Can H₇⁶⁺ as a piece of the face-centred cubic lattice hold together at any size?

Nuclei 1–7, each of charge 1, are fixed at (0,0,0), (0,1,1), (1,0,1), (1,1,2), (1,2,1), (2,1,1) and (2,2,0), in units of a/√2. An electron in ℝ³, at distances r₁, …, r₇ from them, has H = −½Δ − 1/r₁ − … − 1/r₇ in atomic units. Does its ground energy E(a), plus the nuclear repulsion, ever fall below hydrogen's −0.5? If the charges are multiplied by t, below which t* does some size fall under the scaled atom's −0.5t²?

Bounds are rounded outwards (lower ones down, upper ones up), with coefficients of −1/a² rounded up and sizes after "up to" rounded down. The gap comes from the printed bounds.

The point group C₂v makes the sites within {1,7} and {2,3,5,6} equivalent. The repulsion is u/a with u = 12/1 + 2/1.41 + 6/1.73 + 1/2, which with exact distances is between 17.3 and 17.4. So H₇⁶⁺ can be bound only where B = a(−0.5 − E) exceeds u.

Large a. For any vector field F, ‖∇ψ + Fψ‖² ≥ 0 shows that E is above the least value of W = potential + ½div F − ½F². Take F radial, of size Z(1 − r²/(0.5a)²), within 0.5a of each nucleus Z, and zero elsewhere. There the other charges Z′, at distances xa, attract by at most Φ/a + Gr/a², with Φ = Σ Z′/x and G = Σ Z′/(x(x − 0.5)). So W ≥ −Z²/2 − Φ/a − Gr/a² + (Z²r²/2 − 2Zr)/(0.5a)². Minimizing over r leaves −Z²/2 − Φ/a − (2 + 0.25G/Z)²/(0.5a²). Outside, W is harmonic, and it jumps up on leaving a sphere, so it is no lower. With exact distances and Φ and G rounded up, E is above the least of these:
site 1: Φ = 2/1 + 3/1.73 + 1/2 ≈ 4.24 and G = 2/(1×0.5) + 3/(1.73×1.23) + 1/(2×1.5) ≈ 5.74, giving −0.5 − 4.24/a − 23.6/a²;
site 2: Φ = 4/1 + 1/1.41 + 1/1.73 ≈ 5.29 and G = 4/(1×0.5) + 1/(1.41×0.914) + 1/(1.73×1.23) ≈ 9.25, giving −0.5 − 5.29/a − 37.2/a²;
site 4: Φ = 4/1 + 2/1.73 ≈ 5.16 and G = 4/(1×0.5) + 2/(1.73×1.23) ≈ 8.94, giving −0.5 − 5.16/a − 35.9/a².

Small a. E rises with a (Lieb–Simon) from the united atom's −24.5, so B ≤ u up to a = 17.3/24 ≥ 0.72. Birman–Schwinger floors carry that on. They keep 2 shells of Sturmians a site, and overstate the attraction by giving all later shells the next one's strength, 1/3:
E(0.72) ≥ −8 covers a ≤ 17.3/7.5, so up to 2.3.
E(2.3) ≥ −4.58 covers a ≤ 17.3/4.08, so up to 4.2.
From 4.2 on, the large-a formula gives B ≤ 14.2 ≤ 17.3. So no size of this H₇⁶⁺ is bound. With 1 shell the steps only get to 2.3. It takes 2 steps with 2 shells (30 ms) and 2 steps with 3 shells (30 ms).

Charges times t, at size a/t, have t² times the energy and t³ times the repulsion, so t* = sup B/u. (Below it the cluster beats one atom and bare nuclei, though it may still break up in other ways.) The floors below use 11 shells, or where starred Neumann bracketing with a sphere around each nucleus. Between rows E rises, and a²E lies above its chord, being a minimum of functions linear in a. That gives a ceiling on B throughout the stretch from the row before. The last column, from Gaussians, is uncertified.
a | E ≥ | B ≤ | B ≤, throughout | B ≈
0.5 | −9.924 | 4.72 | 4.97 | 4.71
1 | −6.169 | 5.67 | 5.67 | 5.67
1.5 | −4.519 | 6.03 | 6.03 | 6.02
2 | −3.584 | 6.17 | 6.17 | 6.16
2.5 | −2.981 | 6.21 | 6.21 | 6.19
3 | −2.559 | 6.18 | 6.21 | 6.16
4 | −2.011 | 6.05 | 6.18 | 6.01
5 | −1.678 | 5.89 | 6.05 | 5.81
6 | −1.466 | 5.80 | 5.89 | 5.62
8 | −1.254 | 6.04 | 6.04 | 5.39
10 | −1.173 | 6.73 | 6.73 | 5.32
12 | −1.140 | 7.68 | 7.68 | 5.30
15 | −0.9973* | 7.46 | 7.69 | 5.29
20 | −0.8504* | 7.01 | 7.48 | 5.29
Beyond 20, the large-a formula gives B ≤ 7.15. At a = 2.5 a Sturmian trial function has E ≤ −2.972, so B reaches 6.18. The ceiling 7.69 comes from 12 ≤ a ≤ 15, where B is really about 5.29, so most of the slack there is in the floors. So 6.18/17.4 ≤ t* ≤ 7.69/17.3, or t* is in [0.355, 0.445], a gap of 25% of the lower end.